Closed-walk bounds for the Γ-matrix Kitaev model on the pendant-spin hexaboride net, K = (1, 1, 1)

Eight-level systems, each with seven anticommuting Hermitian matrices Γ that square to 1, sit on the infinite hexaboride net with one extra site hanging from every site. Its 3D cell has twelve sites (A1 to A6, B1 to B6), and A5(1,0,0) is A5 shifted by (1,0,0) cells. Each cell's 21 bonds form three symmetry classes:
class 1, K₁ = 1: A1–A2, A1–A3, A1–A4, A1–A6, A2–A3, A2–A4, A2–A5, A3–A5, A3–A6, A4–A5, A4–A6, A5–A6 (making octahedra)
class 2, K₂ = 1: A1–A5(1,0,0), A2–A6(0,−1,0), A3–A4(0,0,−1) (making dimers)
class 3, K₃ = 1: A1–B1, A2–B2, A3–B6, A4–B5, A5–B4, A6–B3 (to the pendant sites, making dimers)
A site uses a different Γ for each of its bonds in H = Σ K ΓᵢΓⱼ. Bound the ground-state energy per site, e, without assuming a flux sector.

Bounds are rounded outwards (lower ones down, upper ones up). Gaps come from the printed bounds.

Kitaev's mapping turns H into free Majorana fermions with conserved bond signs uᵢⱼ = −uⱼᵢ = ±1. For the best signs, e = −⟨|ε|⟩/2, averaged over the eigenvalues ε of Mᵢⱼ = iKuᵢⱼ. Row sums show |ε| ≤ 6. The moments μₙ = ⟨εⁿ⟩ count closed walks, and odd loops cancel against their reverses. Let w₁, w₂, w₃, w₄ be the mean product of iu around these loops, from −1 (π flux) to 1:
w₁: A1–A2–A3–A6, twelve squares a cell
w₂: A1–A2–A5–A6, three squares a cell
w₃: A1–A4–A5–A2–A3–A6, twelve hexagons a cell
w₄: A1–A2–A3–A5–A6–A4, four hexagons a cell
With ΣK² = 6 at A1 and 1 at B1,
  μ₂ = 7/2
  μ₄ = 67/2 + 8w₁ + 2w₂
  μ₆ = 397 + 228w₁ + 60w₂ + 12w₃ + 4w₄
  μ₈ = 10287/2 + 4768w₁ + 1304w₂ + 448w₃ + 128w₄ + 124v
where −1 ≤ v ≤ 1 averages the 30 further loops a cell that 8 steps can trace.

Cauchy–Schwarz gives e ≥ −√μ₂/2 ≥ −0.9355. An even polynomial that touches t = |ε| from above at 1 and 7/2 uses more:
  4655 + 6015t² − 480t⁴ + 16t⁶ − 10206t = (t − 1)²(2t − 7)²(95 + 36t + 4t²) ≥ 0.
Averaging gives 10206⟨|ε|⟩ ≤ 31959/2 − 192w₁ + 192w₃ + 64w₄, which is at most 32855/2, at w₁ = −1, w₃ = 1 and w₄ = 1. So e ≥ −32855/40824 > −0.8048.

For a trial sector, take u = 1 along each bond as listed, but −1 on A2–A3, A2–A5, A3–A6, A1(0,0,1)–A4(0,0,1), A3(0,0,1)–A5(0,0,1) and A5(0,0,1)–A6(0,0,1), repeated by (1,0,0), (0,1,1) and (0,1,−1). Then w₁ = −1, w₂ = 1, w₃ = 1 and w₄ = 1, and this sector has μ₄ = 55/2 and μ₆ = 245. Hölder's inequality gives e ≤ −√(μ₂³/μ₄)/2 ≤ −0.6243, and polynomials under |ε| of degree 8 and 32 give −0.6743 and −0.7362. An uncertified band sum is −0.7403.

Any even polynomial above |ε| on [0, 6] bounds e from below once every loop is given its worst flux. A linear program picks one of each degree, and Sturm's theorem checks it. The last two columns describe the uncertified optimum, and like the gap they use the loop relations.
degree | loop types | e ≥ | with loop relations | relative gap to −0.7362 | touches at t | w₁, w₂, w₃, w₄
2 | 0 | −0.9355 | −0.9355 | 27% | 1.9 | –
4 | 2 | −0.9103 | −0.9008 | 22% | 1.7, 6.0 | −1, 1
6 | 4 | −0.7993 | −0.7980 | 8.4% | 1.0, 3.3 | −0.61, 1, 1, 0.61
8 | 8 | −0.7937 | −0.7874 | 7.0% | 1.0, 3.2, 6.0 | −0.66, 1, 1, 0.66
10 | 28 | −0.7794 | −0.7654 | 4.0% | 0.7, 2.8, 3.8 | −0.84, 1, 1, 0.84
Two loops of type 1 merge into one of type 2, whose sign is their product. That relation requires −2w₁ − w₂ ≤ 1. Without the relations, the optimum at degree 4 has w₁ = −1 and w₂ = −1, which makes the left side 3.

The best lower bound is the table's entry for degree 10 with loop relations, from a separate polynomial that isn't printed. So −0.7654 ≤ e ≤ −0.7362. The 0.0292 between the bounds is too wide for this energy argument to fix the sign of w₁, w₂ or w₃. Only w₁, w₂ and w₃ were tested in this way.